Casimir bounds for spins 1/2 on a trivalent cage of 2 triangles and 6 pentagons

All 12 sites have spin s = 1/2. H = Σ J Sᵢ·Sⱼ over 18 bonds:
J = 1 on the path 1–2–…–12, 1–3, 1–6, 2–8, 4–9, 5–11, 7–12, 10–12
Bound E₀, the lowest of its 4096 energies, by splitting H into solvable pieces.

Bounds are rounded outwards (lower ones down, upper ones up). Gaps, the slack and its shares come from the printed numbers.

If H is a sum of pieces, E₀ is at least the sum of their lowest eigenvalues. S(A) sums the spins on the sites A, so S(A)² = Σ s(s+1) + 2Σ Sᵢ·Sⱼ. Two such spins of sizes a and b, coupled to c (written a ⊗ b → c), have S(A)·S(B) = [c(c+1) − a(a+1) − b(b+1)]/2. Images are under the 12 symmetries generated by (1 2)(5 9)(6 8)(10 11), (2 3)(4 8)(5 7)(11 12) and (1 10)(2 11)(3 12)(4 7)(5 8)(6 9).

Minimizing each bond, E₀ ≥ −18×(1/2)×(1/2 + 1) = −13.5. That would need S₁·S(2,3,6) = −3×0.75 = −2.25, below its minimum −1.25.

A star is a site with some of its neighbours. A linear program shares the couplings among stars:
  0.5 S₁·S(2,3,6) ≥ −0.5×(1/2)×(3/2 + 1) = −0.625 [6 images]
  0.5 S₄·S(3,5,9) ≥ −0.5×(1/2)×(3/2 + 1) = −0.625; likewise S₅·S(4,6,11), S₆·S(1,5,7), S₇·S(6,8,12), S₈·S(2,7,9) and S₉·S(4,8,10)
Pairs in several pieces get their full J: 2×0.5 = 1 on 1–2, 1–6, 4–5 (and pairs equivalent by symmetry). So E₀ ≥ −6×0.625 − 6×0.625 = −7.5. Triangles such as S(1,2,3)² gain nothing.

S(A)², S(B)² and S(A)·S(B) commute, so mixed pieces are solvable too, bonded or not:
  −(9/250) S(1,2,3)·S(4,5,9) + (9/500) S(1,2,3)² + (7/1000) S(4,5,9)² is least at 1/2 ⊗ 1/2 → 1: −(9/250)×(1/4) + (9/500)×(3/4) + (7/1000)×(3/4) = 39/4000 [6 images]
  −(3/125) S(1,5,6)·S(7,8,12) + (1/125) S(1,5,6)² + (1/125) S(7,8,12)² is least at 3/2 ⊗ 3/2 → 3: −(3/125)×(9/4) + (1/125)×(15/4) + (1/125)×(15/4) = 3/500 [6 images]
  −(9/250) S₄·S(1,5,6,10,11) + (3/500) S(1,5,6,10,11)² is least at 1/2 ⊗ 3/2 → 2: −(9/250)×(3/4) + (3/500)×(15/4) = −9/2000 [12 images]
  −(9/250) S(4,5)·S(1,6,9,10) + (3/500) S(4,5)² + (3/250) S(1,6,9,10)² is least at 1 ⊗ 1 → 2: −(9/250)×1 + (3/500)×2 + (3/250)×2 = 0 [6 images]
  (93/250) S₁·S(2,3,6) + (31/500) S(2,3,6)² is least at 1/2 ⊗ 3/2 → 1: (93/250)×(−5/4) + (31/500)×(15/4) = −93/400 [6 images]
  (67/125) S₄·S(3,5,9) + (89/1000) S(3,5,9)² is least at 1/2 ⊗ 3/2 → 1: (67/125)×(−5/4) + (89/1000)×(15/4) = −269/800 [6 images]
  −(1/250) S₁·S₄ ≥ −(1/250)×(1/2)×(1/2) = −1/1000 [12 images]
  −(7/500) S₁·S₅ ≥ −(7/500)×(1/2)×(1/2) = −7/2000 [12 images]
  −(12/125) S₁·S₁₀ ≥ −(12/125)×(1/2)×(1/2) = −3/125; likewise S₂·S₁₁ and S₃·S₁₂
Pairs in several pieces get their full J: 2×93/250 + 31/250 + 3×9/250 + 2×3/250 = 1 on 1–2; 31/250 + 3/250 − 1/250 − 3/125 − 3×9/250 = 0 on 1–4; 89/500 + 2/125 + 2×3/250 − 7/500 − 3/125 − 5×9/250 = 0 on 1–5; 67/125 + 93/250 + 2×3/125 + 2×2/125 + 4×3/250 − 9/250 = 1 on 1–6; 2×3/125 + 2×3/250 − 2×9/250 = 0 on 1–9; 2×3/125 + 4×3/250 − 12/125 = 0 on 1–10; 2×3/250 − 3/125 = 0 on 1–11; 2×67/125 + 2×2/125 + 2×7/500 + 3×3/250 − 3/125 − 4×9/250 = 1 on 4–5; 89/500 + 7/500 − 2×3/125 − 4×9/250 = 0 on 4–6; 2×3/125 − 2×3/125 = 0 on 4–7 (and pairs equivalent by symmetry). Subtract the squares' s(s+1) terms, (522/125)×(3/4) = 783/250. So E₀ ≥ 6×39/4000 + 6×3/500 − 12×9/2000 − 6×93/400 − 6×269/800 − 12×1/1000 − 12×7/2000 − 3×3/125 − 783/250 = −663/100.

Any state's mean energy bounds E₀ from above. A collinear state with 2, 3, 5, 7, 9, 10 down frustrates 1–6, 2–3, 9–10, 11–12 and gives −14×0.25 + 4×0.25 = −2.5. In a coupled state Sᵢ acts as gᵢS(A) (projection theorem), with g = 1 at first. Joining A to B adds the energy K times the product S(A)·S(B), where K = Σ J gᵢgⱼ over the bonds between them:
  Align S(2,7) to 1: g = 1/2.
  Align S(3,6) to 1: g = 1/2.
  Align S(4,11) to 1: g = 1/2.
  Align S(9,12) to 1: g = 1/2.
  S(9,12) with S₁₀, 1 ⊗ 1/2 → 1/2: product (0.75 − 2 − 0.75)/2 = −1, K = 2×1×(1/2) = 1, energy −1; g scales by (2 − 1)/0.75 = 4/3 and −1/3.
  S₁ with S(3,6), 1/2 ⊗ 1 → 1/2: product (0.75 − 0.75 − 2)/2 = −1, K = 2×1×(1/2) = 1, energy −1; g scales by (0.75 − 1)/0.75 = −1/3 and 4/3.
  S(2,7) with S₈, 1 ⊗ 1/2 → 1/2: product (0.75 − 2 − 0.75)/2 = −1, K = 2×1×(1/2) = 1, energy −1; g scales by (2 − 1)/0.75 = 4/3 and −1/3.
  S(4,11) with S₅, 1 ⊗ 1/2 → 1/2: product (0.75 − 2 − 0.75)/2 = −1, K = 2×1×(1/2) = 1, energy −1; g scales by (2 − 1)/0.75 = 4/3 and −1/3.
  S(4,5,11) with S(9,10,12), 1/2 ⊗ 1/2 → 0: product (0 − 0.75 − 0.75)/2 = −0.75, K = 2×1×(2/3)×(2/3) + 1×(−1/3)×(2/3) = 2/3, energy −0.5.
  S(1,3,6) with S(2,7,8), 1/2 ⊗ 1/2 → 0: product (0 − 0.75 − 0.75)/2 = −0.75, K = 1×(−1/3)×(2/3) + 2×1×(2/3)×(2/3) = 2/3, energy −0.5.
So E₀ ≤ −4×1 − 2×0.5 = −5, with S = 0.

method | certified E₀ | relative gap to −5.6536
18 bonds | ≥ −13.5000 | 139%
+ 48 stars | ≥ −7.5000 | 33%
+ 2 triangles | ≥ −7.5000 | 33%
69 pieces as above | ≥ −6.6300 | 17%
best mixed pieces found on pairs, ≤ 6 connected sites, stars or bicliques (<0.1 s) | ≥ −6.6110 | 17%
SDP, ⟨O†O⟩ ≥ 0 for O linear in the spins (10 moments, <0.1 s) | ≥ −9.1239 | 61%
SDP, O quadratic (160 moments, 0.1 s) | ≥ −5.8009 | 2.6%
collinear | ≤ −2.5000 | 56%
coupled | ≤ −5.0000 | 12%
diagonalization (blocks ≤ 297, <0.1 s) | −5.6537 to −5.6536 | 0

Uncertified ⟨Sᵢ·Sⱼ⟩, averaged over images, in the ground state (coupled state in brackets): −0.195 (−0.222) on 1–2, −0.506 (−0.333) on 1–6, −0.241 (−0.278) on 4–5. The last split's slack, −5.6536 + 6.63 = 0.9764, divides among its pieces by how far their means in that state (from unrounded correlations) exceed their minima:
piece | mean | minimum | share with images
0.536 S₄·S(3,5,9) + 0.089 S(3,5,9)² | −0.2956 | −269/800 | 25%
0.372 S₁·S(2,3,6) + 0.062 S(2,3,6)² | −0.2014 | −0.2325 | 19%
−0.036 S(1,2,3)·S(4,5,9) + 0.018 S(1,2,3)² + 0.007 S(4,5,9)² | 0.036 | 39/4000 | 16%
−0.036 S(4,5)·S(1,6,9,10) + 0.006 S(4,5)² + 0.012 S(1,6,9,10)² | 0.022 | 0 | 14%
−0.036 S₄·S(1,5,6,10,11) + 0.006 S(1,5,6,10,11)² | 0.0064 | −0.0045 | 13%
−0.024 S(1,5,6)·S(7,8,12) + 0.008 S(1,5,6)² + 0.008 S(7,8,12)² | 0.0141 | 0.006 | 5%
−0.096 S₁·S₁₀ | −0.009 | −0.024 | 5%
−0.014 S₁·S₅ | −0.0015 | −0.0035 | 2%
−0.004 S₁·S₄ | −0.0003 | −0.001 | 1%

Diagonalization finds S = 0 for the ground state. It puts other total spins, led by 1, above −5.0539, so at least 0.5997 higher.